Choosing N-representability conditions beyond P, Q and G: 8 electrons in 7 orbitals of Ni(CO)₂H₂ with its Ni–H7 bond stretched to 2.80 Å

Ni(CO)₂H₂, tetrahedral at the metal, with its Ni–H7 bond stretched from 1.52 to 2.80 Å. Bond lengths in Å: C4–O5 1.15; Ni–H6 1.52. We keep 8 electrons in 7 localized RHF/def2-SVP orbitals, and freeze the other 50. Filled in the mean field: 1 = π(C4–O5), 2 = dz²(Ni), 3 = σ(Ni–H6), 4 = σ(Ni–H7). Empty: 5 = d(Ni), 6 = π*(C4–O5), 7 = σ*(Ni–H7).

H = Σ h_pq E_pq + ½ Σ (pq|rs)(E_pq E_rs − δ_qr E_ps), where E_pq = a_p†a_q + b_p†b_q, and a and b annihilate up and down electrons. Our bounds are for this finite model, defined by these rounded integrals, with h_pq = h_qp, (pq|rs) = (qp|rs) = (rs|pq) and all others zero. Repulsion integrals under 8 were replaced by their mean field. All energies are in millihartree.
h11 = −2368, h22 = −3266, h33 = −2378, h44 = −1805, h55 = −3183, h66 = −2064, h77 = −1703, h12 = −3, h13 = 11, h14 = −19, h15 = 21, h16 = −62, h23 = 59, h24 = −19, h26 = 9, h27 = −42, h34 = −20, h35 = 158, h36 = 15, h37 = 2, h45 = −243, h46 = −61, h47 = −110, h56 = 34, h57 = 13, h67 = −6
(11|11) = 637, (11|22) = 208, (11|33) = 165, (11|44) = 138, (11|55) = 201, (11|66) = 520, (11|77) = 181, (22|22) = 931, (22|33) = 359, (22|44) = 241, (22|55) = 845, (22|66) = 271, (22|77) = 319, (33|33) = 521, (33|44) = 179, (33|55) = 366, (33|66) = 199, (33|77) = 283, (44|44) = 406, (44|55) = 255, (44|66) = 166, (44|77) = 269, (55|55) = 917, (55|66) = 261, (55|77) = 321, (66|66) = 548, (66|77) = 221, (77|77) = 274
(16|16) = 143, (25|25) = 40, (35|35) = 18, (37|37) = 34, (45|45) = 24, (46|46) = 12, (47|47) = 55, (57|57) = 11, (67|67) = 8
(11|15) = 14, (11|16) = −111, (11|36) = −21, (11|45) = 10, (11|46) = 38, (11|47) = 13, (11|56) = −15, (11|67) = −10, (22|15) = −18, (22|16) = 44, (22|24) = 9, (22|26) = −9, (22|27) = 22, (22|35) = −75, (22|37) = 18, (22|45) = 96, (22|46) = 15, (22|47) = 48, (22|56) = 8, (22|57) = −31, (33|16) = 25, (33|23) = −30, (33|27) = 14, (33|35) = 13, (33|36) = 27, (33|37) = −65, (33|45) = 28, (33|47) = 27, (33|57) = −27, (33|67) = −18, (44|16) = 18, (44|35) = −11, (44|37) = 13, (44|45) = −25, (44|46) = −36, (44|47) = −63, (44|56) = 11, (44|57) = 26, (44|67) = 23, (55|15) = −19, (55|16) = 41, (55|26) = −8, (55|27) = 18, (55|35) = −80, (55|37) = 16, (55|45) = 104, (55|46) = 12, (55|47) = 43, (55|56) = 10, (55|57) = −31, (66|14) = 9, (66|16) = 16, (66|36) = −23, (66|45) = 15, (66|46) = 42, (66|47) = 14, (66|56) = −12, (66|57) = −8, (66|67) = −12, (77|16) = 30, (77|37) = −9, (77|45) = 9
(14|16) = 11, (15|16) = −8, (23|37) = 8, (35|37) = −14, (35|45) = −11, (36|37) = −8, (45|46) = 9, (45|47) = 26, (45|57) = −8, (46|47) = 18, (47|57) = −12, (47|67) = −9

How cheaply can we bound the energy E of the lowest singlet to within 3? The variational 2-RDM (two-electron reduced density matrix) lower bound, or bootstrap, is a semidefinite program. Its unknowns are the one- and two-body moments (expectation values), and it minimizes ⟨H⟩ under conditions that the true state meets. The moments that it finds, the minimizer, need not be those of any state. They can be taken real, and averaged over spin rotations. We start with the sum rules ⟨N⟩ = 8, ⟨E_pq N⟩ = 8⟨E_pq⟩ and ⟨S²⟩ = 0, and with ⟨O†O⟩ ≥ 0 for every O that removes two electrons (the P condition), adds two (Q) or moves one (G). At each step we try further conditions, going on to larger ones, up to a limit, if none gains much. We shortlist them by their results, and from that list keep the cheapest that meets the target, or else the cheapest that gains at least three quarters as much as the best.

For orbital 1, say, α1 = a1†a1, β1 = b1†b1, α1′ = 1 − α1, n1 = E11, m1 = 2 − n1, S1 is its spin, and z1, s1 and d1 project on zero, single and double occupation. A configuration lists the number of electrons in each orbital. The upper bound comes from a trial state, here the lowest singlet eigenvector, at −12027.88. Its main configurations, with their weights rounded down, are 2222000 81.2%, 2022200 9.1%, 2221100 2.2%, 0222020 1.8%, 2220101 0.87%, 2121200 0.77%. Numbers are computed in floating point unless they are called proved. Proved bounds are rounded outwards. Unproved energies and gains can be off by 1 in their last digit, as we round them so that they add up. Working uses the printed numbers, an expectation value given without working uses the unrounded moments, and a 0 may be a small number rounded.

Step 1. P, Q and G give −12050.43, which leaves a gap of 22.55. We show a few of the moments, rounded, in units of 10⁻³. We mostly pick ones that differ a lot from the trial state's, or that a test below depends on.
moment | meaning | trial state | minimizer
d7 | σ*(Ni–H7) doubly occupied | 6 | 18
m4 | holes in σ(Ni–H7) | 78 | 337
z2 | dz²(Ni) empty | 96 | 79
m2n5 | holes in dz²(Ni) times electrons in d(Ni) | 418 | 524
S4·S5 | spin correlation of σ(Ni–H7) and d(Ni) | −17 | −149
S5·S7 | spin correlation of d(Ni) and σ*(Ni–H7) | −8 | −25
E54 | an electron from σ(Ni–H7) to d(Ni) | 171 | 120
Against the trial state, the minimizer changes the terms of H that move no electrons by +37.9. Among the others, it saves most on moving an electron from σ(Ni–H7) to d(Ni) (−23.3), then an electron from d(Ni) to σ*(Ni–H7) (−7.2).

To find the numbered tests, we scan thousands of simple inequalities at the minimizer, and pick a few that it breaks, favouring short ones with a large estimated gain.

(1) X = n5 − m2, the electrons in dz²(Ni) and d(Ni) less 2, takes integer values, so X² ≥ X.
⟨X⟩ = ⟨n5 − m2⟩ = 563 − 288 = 275
⟨X²⟩ = ⟨m2 + n5 + 2 z2 + 2 d5 − 2 m2n5⟩ = 288 + 563 + 2(79) + 2(110) − 2(524) = 181
⟨½X(X − 1)⟩ = ½(181) − ½(275) = −47, which is impossible. The trial state gives 7.6.

(2) W = 2 S5·S7 + S2·S7 vanishes unless σ*(Ni–H7) has an unpaired electron. If only orbital 5 has one too, W ≥ −3/2, and if only 2 has, W ≥ −¾. If both have, W is ¾ in the quartet and −¾ ± ½√3 in the doublets. So, rounding down, W ≥ −(13/8) s7.
⟨(13/8) s7 + 2 S5·S7 + S2·S7⟩ = (13/8)(25) + 2(−25) + (−6) ≈ −15.4, which is impossible. The trial state gives 5.4. Mixing in 15.4/20.8 ≈ 74% of the trial state would repair it, so alone it can close at most that much of the gap.

Erdahl's T1 condition is ⟨O†O + OO†⟩ ≥ 0 for any sum O of products of three annihilators. The three-body terms cancel. T2 is like T1, but for products of a creator followed by two annihilators. Braces limit O to some orbitals. Three sets in braces give the orbitals for each of O's three factors. Doublet or quartet limits O to that spin. We can ask that a few orbitals have a positive reduced density matrix, with only the electron numbers and spins that the other orbitals can complete. Its higher moments are new unknowns, shared with any other condition on those orbitals.
A condition's cost is its number of Lagrange multipliers: one for an equation or inequality, and r(r + 1)/2 for each spin block with r rows, which makes 3724 for P, Q and G. Its least eigenvalue is that of its matrix at the current minimizer, in the moments' units, with a row for each distinct product of operators. Its gain is the rise in the bound when we add it and solve again. A density matrix has a row for each allowed state. Higher moments are chosen to make the least eigenvalue as large as possible, even where kept conditions share them.
To search for good orbitals for a type of condition, we estimate the gains of many choices, solve with up to three of the most promising, and list the best. Other candidates may just take the orbitals of a numbered test. In all we solve with 15 conditions, and list 8.
condition | cost | least eigenvalue | gain
(1) alone | 1 | – | 4.73
(2) alone | 1 | – | 0.31
density matrix of {2,5} | 15 | −5.8 | 4.73
T1 on {2,4,5} | 37 | −37 | 2.00
quartet T2 on {3,4,7}†{2,5}{4,5} | 45 | −29 | 3.31
density matrix of {2,5,7} | 105 | −1.5 | 5.83
T2 on {4,5}†{1,2}{5,6} | 172 | −23 | 3.58
T1 on {4,5}{5,7}{2,3,5} | 199 | −36 | 5.17
We keep (1) alone, and the gap falls to 17.82.

Step 2.
moment | meaning | trial state | minimizer
m4 | holes in σ(Ni–H7) | 78 | 303
n5 | electrons in d(Ni) | 275 | 553
m4n7 | holes in σ(Ni–H7) times electrons in σ*(Ni–H7) | 45 | 105
S1·S5 | spin correlation of π(C4–O5) and d(Ni) | 0 | −14
E54 | an electron from σ(Ni–H7) to d(Ni) | 171 | 142

(3) The spin of d(Ni) can couple to π(C4–O5) only while that holds one electron, and S1·S5 is −¾ in a singlet and ¼ in a triplet. So S1·S5 ≥ −¾ s1.
⟨¾ s1 + S1·S5⟩ = ¾(7) + (−14) = −8.75, which is impossible. The trial state gives 1.5. So alone it can close at most 8.75/10.25 ≈ 85% of the gap.

(4) X = α3′ + α4′ − α7 takes integer values, so X(X − 1) ≥ 0.
⟨½X(X − 1)⟩ = ⟨α7 + α3′α4′ − α3′α7 − α4′α7⟩ = 29 + 3 − 11 − 26 = −5, which is impossible. The trial state gives 0.4.

T2′ extends T2 by letting each of its two squares add its own single annihilators, on any of the same orbitals, to O.
We solve with 19 conditions, and list 8.
condition | cost | least eigenvalue | gain
(3) alone | 1 | – | 0.18
(4) alone | 1 | – | 0.39
T1 on {2,4,5} | 37 | −25 | 1.07
density matrix of {2,4,5} | 105 | −1.8 | 7.66
quartet T2 on {3,4,5}†{1,5,6}{2,5,6} | 171 | −17 | 2.13
T2 on {4,5}†{1,2}{5,6} | 172 | −15 | 1.44
T1 on {3,4,5,7} | 220 | −13 | 2.94
T2′ on {3,4,7}†{2}{3,4,5} | 451 | −24 | 2.78
We keep the density matrix of {2,4,5}, and the gap falls to 10.16.

Step 3. The unit is now 10⁻⁴.
moment | meaning | trial state | minimizer
m4 | holes in σ(Ni–H7) | 776 | 1716
n5 | electrons in d(Ni) | 2750 | 4414
n5n6 | electrons in d(Ni) times electrons in π*(C4–O5) | 163 | 937
S1·S5 | spin correlation of π(C4–O5) and d(Ni) | −1 | −93
E53 | an electron from σ(Ni–H6) to d(Ni) | −397 | −11
With K = n5 + n6 + n7 electrons excited, ⟨K(K − 1)⟩/⟨K⟩ would be 1 for double excitations alone. It is 1.00 in the trial state and 1.23 in the minimizer, whose excitations come in larger bunches.

(5) W = 2 S1·S5 + S1·S2 vanishes unless π(C4–O5) has an unpaired electron. If only orbital 5 has one too, W ≥ −3/2, and if only 2 has, W ≥ −¾. If both have, W is ¾ in the quartet and −¾ ± ½√3 in the doublets. So, rounding down, W ≥ −(13/8) s1.
⟨(13/8) s1 + 2 S1·S5 + S1·S2⟩ = (13/8)(63) + 2(−93) + 5 ≈ −79, which is impossible. The trial state gives 32.

(6) X = α1′ + β5 − α6 takes integer values, so X(X − 1) ≥ 0.
⟨½X(X − 1)⟩ = ⟨α6 + α1′β5 − α1′α6 − β5α6⟩ = 436 + 62 − 264 − 336 = −102, which is impossible. The trial state gives 9.9.

A triangle inequality says that the probabilities of an occupation pattern on three spin orbitals and of its opposite have a nonnegative sum.
We solve with 18 conditions, and list 12.
condition | cost | least eigenvalue | gain
T2 on {1,5,6,7}†{1}{6} | 46 | −122 | 0.88
quartet T2 on {1,5,6,7}†{1,6}{5,6} | 78 | −133 | 1.10
(6) for every choice of orbitals | 105 | – | 0.60
density matrix of {1,5,6} | 105 | −7.2 | 1.34
T2 on {1,5,6,7}†{1}{6,7} | 172 | −126 | 1.02
(5) for every choice of orbitals | 210 | – | 0.36
T1 on {3,4,5,7} | 220 | −78 | 1.25
density matrices of {1,5,6}, {4,5,7} and {5,6,7} | 315 | −7.2 | 2.10
density matrices of {1,5,6}, {2,5,7}, {4,5,7} and {5,6,7} | 420 | −7.2 | 2.25
T1 on {3,7}{3,4,5,7}{4,5,6,7} | 510 | −83 | 1.50
all triangle inequalities | 728 | −102 | 0.78
T1 on {2,3,4,5,7} | 875 | −165 | 2.45
We keep the density matrices of {1,5,6}, {4,5,7} and {5,6,7}, and the gap falls to 8.06.

Step 4.
moment | meaning | trial state | minimizer
m4 | holes in σ(Ni–H7) | 776 | 1518
n5 | electrons in d(Ni) | 2750 | 4208
m2n5 | holes in dz²(Ni) times electrons in d(Ni) | 4177 | 5354
m4n6 | holes in σ(Ni–H7) times electrons in π*(C4–O5) | 102 | 556
E53 | an electron from σ(Ni–H6) to d(Ni) | −397 | −76
Against the trial state, the minimizer changes the terms of H that move no electrons by +28.7. Among the others, it saves most on moving an electron from σ(Ni–H6) to d(Ni) (−6.2), then an electron from σ(Ni–H7) to d(Ni) (−5.2), then an electron from d(Ni) to π*(C4–O5) (−4.0).
⟨K(K − 1)⟩/⟨K⟩ is 1.19, against 1.00 in the trial state.

(7) This tests the amplitude for moving an electron from d(Ni) to π*(C4–O5) with the T1 operators u = a1b4a6, v = a1a6b6, w = a1a4b6 and x = a1b4a5, writing (u,v) for ⟨u†v + vu†⟩.
(u,u) = ⟨α1β4α6 + α1′β4′α6′⟩ = ⟨α6 + α1′β4′ − α1′α6 − β4′α6⟩ = 405 + 16 − 250 − 155 = 16
(v,v) = ⟨α1α6β6 + α1′α6′β6′⟩ = ⟨α1′ − α1′α6 − α1′β6 + α6β6⟩ = 257 − 250 − 241 + 242 = 8
(w,w) = ⟨α1α4β6 + α1′α4′β6′⟩ = ⟨β6 + α1′α4′ − α1′β6 − α4′β6⟩ = 405 + 17 − 241 − 155 = 26
(x,x) = ⟨α1β4α5 + α1′β4′α5′⟩ = ⟨α5 + α1′β4′ − α1′α5 − β4′α5⟩ = 2104 + 16 − 68 − 311 = 1741
(u,v) = ⟨b6†b4α1′ − b6†b4α6⟩ = 3 − (−30) = 33
(u,w) = ⟨−a4†b6†b4a6⟩ = 31
(u,x) = ⟨a6†a5 − a6†a5α1′ − a6†a5β4′⟩ = −332 − (−23) − (−4) = −305
(v,w) = ⟨−a6†a4α1′ + a6†a4β6⟩ = −1 + (−30) = −31
(v,x) = ⟨−a6†b6†b4a5⟩ = −29
(w,x) = ⟨−a4†b6†b4a5⟩ = 27
For O = 5u − 3v − 2w + x, (O,O) = 25(16) + 9(8) + 4(26) + 1741 − 30(33) − 20(31) + 10(−305) + 12(−31) − 6(−29) − 4(27) = −2649, which is impossible. The trial state gives 693.

(8) This tests the amplitude for moving an electron from d(Ni) to π*(C4–O5) with the T2 operators u = b1†a1a2, v = b1†a2a5 and w = b1†a2a6.
(u,u) = ⟨α1β1′α2 + α1′β1α2′⟩ = ⟨β1′ − α1′β1′ + α1′α2′ − β1′α2′⟩ = 257 − 236 + 57 − 78 = 0
(v,v) = ⟨β1′α2α5 + β1α2′α5′⟩ = ⟨α2′ − β1′α2′ + β1′α5 − α2′α5⟩ = 1472 − 78 + 58 − 1381 = 71
(w,w) = ⟨β1′α2α6 + β1α2′α6′⟩ = ⟨α2′ − β1′α2′ + β1′α6 − α2′α6⟩ = 1472 − 78 + 241 − 194 = 1441
(u,v) = ⟨−a5†a1β1′ + a5†a1α2′⟩ = −5 + (−27) = −32
(u,w) = ⟨−a6†a1β1′ + a6†a1α2′⟩ = −(−48) + 37 = 85
(v,w) = ⟨a6†a5β1′ − a6†a5α2′⟩ = −19 − (−248) = 229
For O = 7u + 4v − w, (O,O) = 49(0) + 16(71) + 1441 + 56(−32) − 14(85) − 8(229) = −2237, which is impossible. The trial state gives 437. So alone it can close at most 2237/2674 ≈ 84% of the gap.

Three-positivity is ⟨O†O⟩ ≥ 0 for every O with terms of degree one and three, with the three-body moments as new unknowns.
We solve with 25 conditions, and list 12. From a long list like this one we also drop some at random, but never the best of all.
condition | cost | least eigenvalue | gain
(8) alone | 1 | – | 0.17
(8) with any coefficients | 6 | −35 | 0.18
T1 on {1}{4,6}{5,6} | 34 | −81 | 0.57
density matrices of {1,6,7}, {3,4,5}, {4,5,6} and {4,6,7} | 420 | −5.1 | 1.06
T1 on {1,4,5,6,7} | 875 | −107 | 1.32
T1 on {2,3,4,5,7} | 875 | −103 | 1.51
density matrix of {2,3,4,5} | 902 | −2.8 | 3.88
T2 on {2,3,5,6,7}†{3,4}{5,7} | 1030 | −58 | 0.52
three-positivity on {1,6,7} | 1094 | −23 | 0.33
T2 on {3,4,5,6,7}†{2,7}{3,4,5} | 2295 | −70 | 1.13
T1 on {1,3,4,5,6,7} | 2695 | −124 | 2.89
T2′ on {3,4,5,6,7}†{3,4}{3,4,5,7} | 2810 | −67 | 0.98
We keep the density matrix of {2,3,4,5}, and the gap falls to 4.18.

Step 5.
moment | meaning | trial state | minimizer
m2 | holes in dz²(Ni) | 2136 | 2783
n5 | electrons in d(Ni) | 2750 | 3603
m4n6 | holes in σ(Ni–H7) times electrons in π*(C4–O5) | 102 | 333
E54 | an electron from σ(Ni–H7) to d(Ni) | 1710 | 1863
E65 | an electron from d(Ni) to π*(C4–O5) | −145 | −557
⟨K(K − 1)⟩/⟨K⟩ is 1.18, against 1.00 in the trial state.

(9) This tests the amplitude for moving an electron from d(Ni) to π*(C4–O5) with the T1 operators u = a1b4a6, v = a1a6b6 and w = a1b4a5.
(u,u) = ⟨α1β4α6 + α1′β4′α6′⟩ = ⟨α6 + α1′β4′ − α1′α6 − β4′α6⟩ = 337 + 16 − 243 − 84 = 26
(v,v) = ⟨α1α6β6 + α1′α6′β6′⟩ = ⟨α1′ − α1′α6 − α1′β6 + α6β6⟩ = 248 − 243 − 234 + 233 = 4
(w,w) = ⟨α1β4α5 + α1′β4′α5′⟩ = ⟨α5 + α1′β4′ − α1′α5 − β4′α5⟩ = 1801 + 16 − 59 − 237 = 1521
(u,v) = ⟨b6†b4α1′ − b6†b4α6⟩ = 3 − (−24) = 27
(u,w) = ⟨a6†a5 − a6†a5α1′ − a6†a5β4′⟩ = −278 − (−23) − 14 = −269
(v,w) = ⟨−a6†b6†b4a5⟩ = −24
For O = 7u − 4v + w, (O,O) = 49(26) + 16(4) + 1521 − 56(27) + 14(−269) − 8(−24) = −2227, which is impossible. The trial state gives 478.

We solve with 8 conditions, and list 5.
condition | cost | least eigenvalue | gain
density matrix of {1,4,5,6} | 902 | −1.4 | 0.93
T2 on {1,5,6,7}†{1,6}{1,4,5,6,7} | 2486 | −45 | 0.40
quartet T2 on {1,4,5,6,7}†{1,4,5,6,7}{2,4,5,6,7} | 2850 | −58 | 1.15
all of T1 | 6958 | −86 | 2.41
T2 on {1,2,4,5,6,7}†{1,4,5}{2,6,7} | 7371 | −47 | 0.61
We keep all of T1, and the gap falls to 1.77.

These five additions cost 8281, and meet the target. Leaving out each addition in turn would lose 0.00, 0.00, 0.16, 1.43 and 2.41. So the density matrices of {1,5,6}, {4,5,7} and {5,6,7}, the costliest that the target can spare, could now be dropped, which would save 315 and leave a gap of 1.93. For comparison, P, Q and G would leave 7.04 with all of T1 at a cost of 6958, or 1.11 with all of T2′ at a cost of 74781.

For the conditions that we kept, the Lagrange multipliers write H as a constant plus terms with nonnegative expectation values (a sum-of-squares certificate, too long to print). Rounding them and the trial state, checking in exact arithmetic and rounding the result outwards proves −12029.65 ≤ E ≤ −12027.87.
Evaluating the certificate in the trial state shows where the remaining gap is, rounded so as to add up: 0.07 in P, 0.17 in Q, 0.36 in G, 0.10 in the density matrices of {1,5,6}, {4,5,7} and {5,6,7}, 0.24 in the density matrix of {2,3,4,5} and 0.83 in all of T1. The other conditions have under 0.01 each.